A four-state model of the dipole moment μ_z of sulfur dioxide, bounded by hand

Sulfur dioxide, SO₂, lies in the yz plane, with z pointing from S along the bisector of its two equal bonds. It has S–O = 1.46 Å and ∠OSO = 118°. Take the Coulomb Hamiltonian Ĥ of 18 electrons (14 more are frozen) in 11 orbitals: 5a₁² 3b₂² 6a₁² 4b₂² 7a₁² 2b₁² 5b₂² 1a₂² 8a₁² of Hartree–Fock (RHF) in cc-pVDZ, and the lowest 2 of the 3 virtual combinations closest to the STO-3G space. A is the dipole moment μ_z, Σqz over all charges q, about the centre of nuclear charge (in D).

Keep only the RHF determinant Φ and the normalized parts 1a₂² → 3b₁² of ĤΦ, 2b₁ → 3b₁ of AΦ and 5b₂ 1a₂ → 3b₁ 9a₁ of ĤΦ. In that order, rounding defines a finite model. With rows separated by semicolons, the energy above Φ's, in 0.01 Eh, is
H = [0, 12, 0, 14; 12, 64, 19, 13; 0, 19, 50, 10; 14, 13, 10, 108],
and A = −2.402 + 0.1B, with
B = [0, 0, 24, 0; 0, 36, 0, 0; 24, 0, 7, 0; 0, 0, 0, 23].
Enclose ⟨B⟩ in the lowest eigenvector ψ of H, whose eigenvalue is E₀. Bounds are rounded outwards.

The bounds on s² and 2sΔ, and the second proof's energy U, are rounded up before they are used. Widths and the percentage come from the printed numbers.

Without its first row and column, H has Gershgorin discs that start at 64 − 19 − 13 = 32, 50 − 19 − 10 = 21 and 108 − 13 − 10 = 85. By interlacing, its second eigenvalue is at least β = 21. The discs of B give −24 ≤ B ≤ 36. A trial vector with mean energy U and variance σ² is within an angle of ψ whose sine s obeys s² ≤ σ²/(σ² + (β − U)²). If B has mean b and variance Δ² in it, splitting ψ along and across it gives b − 2sΔ − s²(b + 24) ≤ ⟨B⟩ ≤ b + 2sΔ + s²(36 − b).

Φ itself has U = b = 0, σ² = 12² + 14² = 340 and Δ² = 24² = 576. So s² ≤ 340/(340 + 21²) ≈ 0.436, 2sΔ ≤ 31.7, and ⟨B⟩ lies in [−43, 48].

First-order perturbation theory gives (1, −12/64, 0/50, −14/108), and 20 times that rounds to v = (20, −4, 0, −3). Then v·v = 425, Hv = (−90, −55, −106, −96) and Bv = (0, −144, 480, −69), so U = −1292/425 ≈ −3.0400, σ² = 31577/425 − U² ≈ 65.057, b = 783/425 ≈ 1.842 and Δ² = 255897/425 − b² ≈ 598.7. So s² ≤ 65.057/(65.057 + 24.04²) ≈ 0.102, 2sΔ ≤ 15.7, and ⟨B⟩ lies in [−17, 22].

Correcting each entry but the first by its residual over H_ii − U gives (20, −4 + 67.2/67, 106/53, −3 + 105.1/111), and 5 times that rounds to v = (100, −15, 10, −10). Then v·v = 10425, Hv = (−320, 300, 115, 225) and Bv = (240, −540, 2470, −230), so U = −37600/10425 ≈ −3.6067, σ² = 256250/10425 − U² ≈ 11.572, b = 59100/10425 ≈ 5.669 and Δ² = 6503000/10425 − b² ≈ 591.7. So s² ≤ 11.572/(11.572 + 24.607²) ≈ 0.0188, 2sΔ ≤ 6.68, and ⟨B⟩ lies in [−2, 13].

A second proof needs no gap. If H + λB − L is positive, its mean in ψ gives λ⟨B⟩ ≥ L − E₀ ≥ L − U, with U = −3.606 from the last v. Each L is just under the lowest eigenvalue of H + λB, found numerically, at the best of 12 round λ of each sign. For λ = 0.1 and L = −3.329 that matrix is [3.329, 12, 2.4, 14; 12, 70.929, 19, 13; 2.4, 19, 54.029, 10; 14, 13, 10, 113.629]. Eliminating from the last row up, exactly but shown rounded, leaves [1.6041, 10.3983, 1.1679; 10.3983, 69.4417, 17.8559; 1.1679, 17.8559, 53.1489], then [1.5784, 10.0059; 10.0059, 63.4428], and finally 1.5784 − 10.0059²/63.4428 ≈ 0.0003. All pivots are positive, so ⟨B⟩ ≥ (−3.329 + 3.606)/0.1 = 2.77.

For λ = −0.1 and L = −4.383 that matrix is [4.383, 12, −2.4, 14; 12, 64.783, 19, 13; −2.4, 19, 53.683, 10; 14, 13, 10, 110.083]. Eliminating from the last row up, exactly but shown rounded, leaves [2.6025, 10.3467, −3.6718; 10.3467, 63.2478, 17.8191; −3.6718, 17.8191, 52.7746], then [2.3471, 11.5865; 11.5865, 57.2313], and finally 2.3471 − 11.5865²/57.2313 ≈ 0.001. All pivots are positive, so ⟨B⟩ ≤ (−4.383 + 3.606)/(−0.1) = 7.77.

The second proof's interval is 3.0 times narrower than the first proof's best. Together they put ⟨B⟩ in [2.77, 7.77], and this model's ⟨A⟩ in [−2.125, −1.625] D. Diagonalization (uncertified) gives E₀ = −3.720, a second eigenvalue of 37.9 against β = 21, and ⟨B⟩ = 5.269, of whose size the width is 95%. With all ¹A₁ states of these orbitals, ⟨A⟩ would be −2.01; the bounds cover neither the truncation nor the rounding.